The saturation field of the periodic Anderson model on the trellis lattice

Spin-½ electrons move on an infinite two-dimensional lattice with sites A and B in each cell. Each site i also has a second orbital, labelled i′. Each cell's bonds, with the far end's cell offset in brackets, are of three types:
  α (legs): A–A(1,0), B–B(1,0)
  β (rungs): A–B
  γ (between ladders): B–A(0,1), B–A(1,1)
Each site has five bonds.

  H = −Σ_bonds t T_ij + Σ_sites [U₂ d_i′ + ε′ n_i′ − v T_ii′],

with T_ij = Σ_σ (c†_iσ c_jσ + h.c.), n_i = n_i↑ + n_i↓ and d_i = n_i↑ n_i↓. Here t = 1, U₂ = 6, ε′ = −3 and v = 0.75. There are n = 2 electrons per site, or 4 per cell. A field adds −ω times the total Sᶻ. What is the least ω = ω_c at which the state with all spins up is a ground state?

Bounds are rounded outwards (lower ones down, upper ones up), and Lanczos's values of Δ up. Percentages come from the printed bounds.

A lower bound on ω_c. The polarized state cannot hop, and is an eigenstate of H with energy −3 per site. If one flipped spin changes H by Δ, a dilute gas of them wins for ω < −Δ. Apply S⁻_A − S⁻_B, summed over the cells R with phase exp(ik·R) at k = (π, 0). Lanczos's recursion from this state has the diagonal elements 0, 27/137, ≈0.25078, ≈0.53660, ≈0.57595 and squared couplings 17.125, ≈22.677, ≈19.181, ≈18.911. Numbers marked ≈ are rounded from exact fractions, which the later steps use. Two vectors give Δ = 27/274 − √(729/75076 + 17.125) ≤ −4.0408, and further ones −6.1402, −7.0252 and −7.4308.
A larger basis has every configuration, up to translation, that H reaches in a few steps from a flip within one site. With 108 of them, the lowest Δ is about −5.110 at k = (0, 0), −4.809 at (0, π/2), −4.248 at (0, π), −6.489 at (2π/3, −2π/3), −5.813 at (2π/3, 2π/3), −6.700 at (5π/6, −π/2), −6.596 at (π, 0) and −6.607 at (π, π/2). At k = (5π/6, −π/2), the best of 144 values scanned, the proved bounds are:
steps | configurations | ω_c is at least
1 | 38 | 4.9495
2 | 108 | 6.7003
3 | 218 | 7.4202
4 | 368 | 7.7675
6 | 788 | 8.0750
The flip can also fall apart. A hole at k = (5π/6, −π/2) changes H by at most −3.3269, and a distant down electron at k = (0, 0) by at most −5.0697, so ω_c ≥ 8.3966, which is better.

An upper bound. Spread the terms of one cell of H − ωSᶻ − μ Σ (n_i + n_i′) over equivalent places in a cluster operator h, or in several (I, II, …). The whole is then a positive sum of symmetric copies of these, so if all spins up is lowest in each, it is an exact ground state. The table has the least ω for which this was proved, with each type of term's total shared equally and with the shares optimized. In equal sharing, each of several clusters counts once for every symmetric copy that it has per cell. All sites are equivalent. Sites are named by position, so B10 is site B of cell (1,0).
row | sites | bonds | equal weights | optimized | excess over 8.3966 | seconds
(a) | B00 A01; A00 A10; A00 B00 | 1γ; 1α; 1β | 10.140 | 10.140 | 21% | 0.2
(b) | B00 A01 A11; A00 B00 A10 | 1α 2γ; 1α 1β | 13.197 | 8.409 | 0.15% | 1

Row (a), with sites numbered from 1 as listed, has bonds γ 12 in I, α 12 in II and β 12 in III. At ω = 10.14 and μ = 0, take
  h on I = −0.6(T_11′ + T_22′)/2 − 2 T_12 + 4.8(d_1′ + d_2′)/2 − 2.4(n_1′ + n_2′)/2 − 8.112(Sᶻ_1 + Sᶻ_2)/2 − 8.112(Sᶻ_1′ + Sᶻ_2′)/2.
  h on II = −0.6(T_11′ + T_22′)/2 − 2 T_12 + 4.8(d_1′ + d_2′)/2 − 2.4(n_1′ + n_2′)/2 − 8.112(Sᶻ_1 + Sᶻ_2)/2 − 8.112(Sᶻ_1′ + Sᶻ_2′)/2.
  h on III = −0.3(T_11′ + T_22′)/2 − T_12 + 2.4(d_1′ + d_2′)/2 − 1.2(n_1′ + n_2′)/2 − 4.056(Sᶻ_1 + Sᶻ_2)/2 − 4.056(Sᶻ_1′ + Sᶻ_2′)/2.
All spins up has −10.512, −10.512 and −5.256. With Sᶻ lower by ½, 1, 3/2, … the lowest levels exceed that by about 0.0001, 0.0001, 3.10, 4.05, 7.15, 8.11, 12.17, 16.22 on I; 0.0001, 0.0001, 3.10, 4.05, 7.15, 8.11, 12.17, 16.22 on II; 0.00006, 0.00005, 1.55, 2.03, 3.58, 4.06, 6.08, 8.11 on III. So ω_c ≤ 10.14.

Row (b) is best, and equal weights reach only 10.14. Result: 8.3966 ≤ ω_c ≤ 8.409. So no larger complex can lie more than 0.0124 per flip below the best of the trial states. The upper bound comes from row (b), by a separate certificate that is not shown.